Checking a proposed bound for an Ising model with transverse fields on some sites on a tetrahedron

Each site has a spin ½ with Pauli matrices X, Y, Z, and a string is a product of these. A bound on the lowest eigenvalue E₀ is claimed by adding the numbered lines. Is the proof sound, and is the claim true?
  (a) H = −Z₁Z₂ − Z₁Z₃ − Z₁Z₄ − Z₂Z₃ − Z₂Z₄ − Z₃Z₄ − 2X₁ − 4X₂ − X₃
    (1) −2X₁ − Z₁Z₂ ≥ −√5, as these anticommute
    (2) −4X₂ − Z₂Z₃ − Z₂Z₄ ≥ −3√2, as these anticommute
    (3) −X₃ − Z₁Z₃ ≥ −√2, as these anticommute
    (4) −Z₁Z₄ ≥ −1
    (5) −Z₃Z₄ ≥ −1
    Claim: E₀ ≥ −2 − 4√2 − √5
  (b) H = −4Z₁Z₂ − 4Z₁Z₃ − 4Z₁Z₄ − 4Z₂Z₃ − 4Z₂Z₄ − 4Z₃Z₄ − X₁
    (1) −X₁ − 4Z₁Z₂ − 4Z₁Z₃ ≥ −√33, as these anticommute
    (2) −4Z₂Z₃ ≥ −4
    (3) −4Z₁Z₄ ≥ −4
    (4) −4Z₂Z₄ ≥ −4
    (5) −4Z₃Z₄ ≥ −4
    Claim: E₀ ≥ −16 − √33
  (c) H = −3Z₁Z₂ − 3Z₁Z₃ − 3Z₁Z₄ − 3Z₂Z₃ − 3Z₂Z₄ − 3Z₃Z₄ − 2X₂ − 2X₃
    (1) −2X₂ − 3Z₁Z₂ ≥ −3, as when one string is ±1 the rest have mean 0
    (2) −2X₃ − 3Z₁Z₃ ≥ −3, as when one string is ±1 the rest have mean 0
    (3) −3Z₂Z₃ ≥ −3
    (4) −3Z₁Z₄ ≥ −3
    (5) −3Z₂Z₄ ≥ −3
    (6) −3Z₃Z₄ ≥ −3
    Claim: E₀ ≥ −18

Proved bounds are rounded outwards (lower ones down, upper ones up). Percentages come from the rounded numbers as printed.

(a) Line by line:
(1) (−2X₁ − Z₁Z₂)² = 5, so the minimum is −√5.
(2) Z₂Z₃ and Z₂Z₄ commute, and leave the cross term 2(−Z₂Z₃)(−Z₂Z₄) = 2Z₃Z₄. The square is 18 + 2Z₃Z₄, so the minimum is −2√5, not −3√2.
(3) (−X₃ − Z₁Z₃)² = 2, so the minimum is −√2.
(4) (−Z₁Z₄)² = 1, so the minimum is −1.
(5) (−Z₃Z₄)² = 1, so the minimum is −1.
The left sides add up to H. With line (2) corrected, the argument proves only E₀ ≥ −√5 − 2√5 − √2 − 1 − 1 = −2 − √2 − 3√5 ≥ −10.1225, against the claimed −2 − 4√2 − √5 ≈ −9.8929.

For an upper bound, take these blocks side by side (unnormalized, with Z = 1 on ↑):
  6|↑↑⟩ + 3|↑↓⟩ + 2|↓↑⟩ + |↓↓⟩ on sites 1 and 2, with ⟨X₁⟩ = ⟨Z₂⟩ = 3/5, ⟨Z₁⟩ = ⟨X₂⟩ = 4/5, ⟨Z₁Z₂⟩ = 12/25
  5|↑↑⟩ + |↓↑⟩ on sites 3 and 4, with ⟨X₃⟩ = 5/13, ⟨Z₃⟩ = ⟨Z₃Z₄⟩ = 12/13, ⟨Z₄⟩ = 1
A term's mean is the product of its parts' means in the blocks. This gives ⟨H⟩ = −12/25 − (4/5)·(12/13) − 4/5 − (3/5)·(12/13) − 3/5 − 12/13 − 2·(3/5) − 4·(4/5) − 5/13 = −8.88. That does not contradict the claim.

On any set of mutually anticommuting strings P, Σ⟨P⟩² ≤ 1, because the operator Σ⟨P⟩P has the mean Σ⟨P⟩² and squares to that same number. These inequalities can be added with weights. The weighted sets
  5 × {Z₁Z₂, X₂}
  4 × {Z₁Z₃, X₁}
  5 × {Z₂Z₃, X₂}
  4 × {Z₁Z₄, X₁}
  5 × {Z₂Z₄, X₂}
  4 × {Z₃Z₄, X₃}
add up to 5⟨Z₁Z₂⟩² + 4⟨Z₁Z₃⟩² + 4⟨Z₁Z₄⟩² + 5⟨Z₂Z₃⟩² + 5⟨Z₂Z₄⟩² + 4⟨Z₃Z₄⟩² + 8⟨X₁⟩² + 15⟨X₂⟩² + 4⟨X₃⟩² ≤ 27. By Cauchy–Schwarz, with each squared coupling divided by its coefficient in that sum,
  ⟨H⟩² ≤ 27·(1/5 + 1/4 + 1/4 + 1/5 + 1/5 + 1/4 + 4/8 + 16/15 + 1/4) = 171/2,
so E₀ ≥ −3√38/2 ≥ −9.2467. The claim is true, though its proof was not sound.

Hence −9.2467 ≤ E₀ ≤ −8.88, a gap of 4.1% of the trial energy's depth below the spectrum's mean (at 0). Numerically (uncertified) E₀ ≈ −8.9294, so the lower bound has 87% of the slack.

(b) Line by line:
(1) Z₁Z₂ and Z₁Z₃ commute, and leave the cross term 2(−4Z₁Z₂)(−4Z₁Z₃) = 32Z₂Z₃. The square is 33 + 32Z₂Z₃, so the minimum is −√65, not −√33.
(2) (−4Z₂Z₃)² = 16, so the minimum is −4.
(3) (−4Z₁Z₄)² = 16, so the minimum is −4.
(4) (−4Z₂Z₄)² = 16, so the minimum is −4.
(5) (−4Z₃Z₄)² = 16, so the minimum is −4.
The left sides add up to H. With line (1) corrected, the argument proves only E₀ ≥ −√65 − 4 − 4 − 4 − 4 = −16 − √65 ≥ −24.0623, against the claimed −16 − √33 ≈ −21.7446.

For an upper bound, take the uniform mixture with Z₁Z₂ = Z₁Z₃ = Z₂Z₄ = 1. Only products of the fixed strings have nonzero means, so ⟨Z₁Z₄⟩ = ⟨Z₂Z₃⟩ = ⟨Z₃Z₄⟩ = 1, ⟨X₁⟩ = 0. This gives ⟨H⟩ = −4 − 4 − 4 − 4 − 4 − 4 = −24. That is below the claimed bound, so the claim is false.

Hence −24.0623 ≤ E₀ ≤ −24, a gap of 0.26% of the trial energy's depth below the spectrum's mean (at 0). Numerically E₀ ≈ −24.0416, so the upper bound has 67% of the slack.

(c) Line by line:
(1) (−2X₂ − 3Z₁Z₂)² = 13, so the minimum is −√13, not −3. It is reached where no one string is ±1.
(2) (−2X₃ − 3Z₁Z₃)² = 13, so the minimum is −√13, not −3. It is reached where no one string is ±1.
(3) (−3Z₂Z₃)² = 9, so the minimum is −3.
(4) (−3Z₁Z₄)² = 9, so the minimum is −3.
(5) (−3Z₂Z₄)² = 9, so the minimum is −3.
(6) (−3Z₃Z₄)² = 9, so the minimum is −3.
The left sides add up to H. With lines (1) and (2) corrected, the argument proves only E₀ ≥ −√13 − √13 − 3 − 3 − 3 − 3 = −12 − 2√13 ≥ −19.2112, against the claimed −18.

For an upper bound, take these blocks side by side:
  7|↑↑⟩ + |↑↓⟩ on sites 1 and 3, with ⟨Z₁⟩ = 1, ⟨X₃⟩ = 7/25, ⟨Z₃⟩ = ⟨Z₁Z₃⟩ = 24/25
  7|↑↑⟩ + |↓↑⟩ on sites 2 and 4, with ⟨X₂⟩ = 7/25, ⟨Z₂⟩ = ⟨Z₂Z₄⟩ = 24/25, ⟨Z₄⟩ = 1
This gives ⟨H⟩ = −3·(24/25) − 3·(24/25) − 3 − 3·(24/25)·(24/25) − 3·(24/25) − 3·(24/25) − 2·(7/25) − 2·(7/25) = −18.4048. That is below the claimed bound, so the claim is false.

Hence −19.2112 ≤ E₀ ≤ −18.4048, a gap of 4.4% of the trial energy's depth below the spectrum's mean (at 0). Numerically E₀ ≈ −18.4416, so the lower bound has 95% of the slack.